Certified correlations of the spin-½ Heisenberg cross-coupled ladder

Each cell n ∈ ℤ has spins aₙ and bₙ of length ½ (ħ = 1), and

H = Σₙ [aₙ·aₙ₊₁ + bₙ·bₙ₊₁ + aₙ·bₙ + aₙ·bₙ₊₁ + bₙ·aₙ₊₁].

Bound the mean of O = bₙ·aₙ₊₂, averaged over n, in every ground state, and then other correlations.

Bounds, including those on probabilities, are rounded outwards (lower ones down, upper ones up). Widths and probabilities come from the printed bounds.

The spectrum of O runs from −0.75 to 0.25. A matrix-product state of bond dimension χ = 48 has energy at most U = −1.1514 per cell. A ground state of H is a trial state for H + tΣₙO, so if that operator's energy is at least L(t), then t⟨O⟩ ≥ L(t) − U.

For t = 0.5, that operator is the sum of the translates of

K = 0.5 a₁·a₂ + 0.5 a₂·a₃ + 0.5 b₁·b₂ + 0.5 b₂·b₃ + a₂·b₂ + 0.5 a₁·b₂ + 0.5 a₂·b₃ + 0.5 b₁·a₂ + 0.5 b₂·a₃ + 0.5 b₁·a₃.

The sectors of K begin at −1.125 for total spin 0, −1.125 for 1, −0.625 for 2 and 1.375 for 3. So ⟨O⟩ ≥ (−1.125 + 1.1514)/0.5 ≥ 0.052.

Averaged over translations, any state's density matrix on the consecutive sites a₁, b₁, a₂, b₂, a₃, b₃, a₄, b₄, a₅, b₅ (written a₁…b₅) has equal marginals on its first and last eight spins. Minimizing the energy over all such matrices, at round values of t picked with hindsight from the optimization below, gives:

t | L(t) | ⟨O⟩
−10 | −3.616 | ≤ 0.247
−5 | −2.379 | ≤ 0.246
−2 | −1.649 | ≤ 0.249
0.2 | −1.1437 | ≥ 0.038
0.5 | −1.084 | ≥ 0.134
1 | −1.159 | ≥ −0.008

With t optimized for each side, and shown rounded, the interval closes as follows. Each row rests on separate certificates, which are not printed. At infinite t, H drops out, which leaves a bound on O alone, such as an end of its spectrum. Any |t| of 100 or more is also shown as infinite. Widths are fractions of the operator's spectral range.

best cluster tried of each length, by L(0) | L(0) | best t (lower, upper) | ⟨O⟩ | width | time
a₁…a₃ | −1.444 | 0.732, −∞ | −0.208 to 0.25 | 46% | 0.06 s
a₁…b₃ | −1.25001 | 0.50, −∞ | 0.052 to 0.25 | 20% | 0.09 s
a₁…a₄ | −1.25001 | 0.61, −∞ | 0.088 to 0.25 | 16% | 0.1 s
a₁…b₄ | −1.25001 | 0.628, −∞ | 0.092 to 0.25 | 16% | 0.2 s
a₁…a₅ | −1.197 | 0.564, −∞ | 0.135 to 0.25 | 12% | 0.2 s
a₁…b₅ | −1.187 | 0.574, −4.7 | 0.142 to 0.246 | 10% | 1 s

Without any U, a₁…b₅ allows −0.75 to 0.25; with U = −0.74999 (χ = 1), −0.406 to 0.25; with U = −0.968 (χ = 2), −0.172 to 0.25; with U = −1.122 (χ = 4), 0.091 to 0.25.

The same method bounds other means. The last two columns, from the density matrix that gives L(0) and from the trial state, are uncertified.

operator | spectral range | proved on a₁…b₅ | width | at L(0) | trial state
aₙ·aₙ₊₁ | 1 | −0.424 to −0.255 | 17% | −0.359 | −0.350
aₙ·bₙ | 1 | 0.170 to 0.25 | 8.0% | 0.250 | 0.250
bₙ·aₙ₊₂ | 1 | 0.142 to 0.246 | 10% | 0.216 | 0.188
bₙ·aₙ₊₃ | 1 | −0.321 to −0.073 | 25% | −0.215 | −0.144
bₙ·aₙ₊₄ | 1 | 0.039 to 0.247 | 21% | 0.216 | 0.104

These averages over n have consequences. The spins aₙ and aₙ₊₁ are entangled for at least some n, as −0.255 < −0.25, the limit for separable states, and form a singlet with mean probability 50.5 to 67.4%. The term aₙ·bₙ has a positive mean energy, at least 0.170.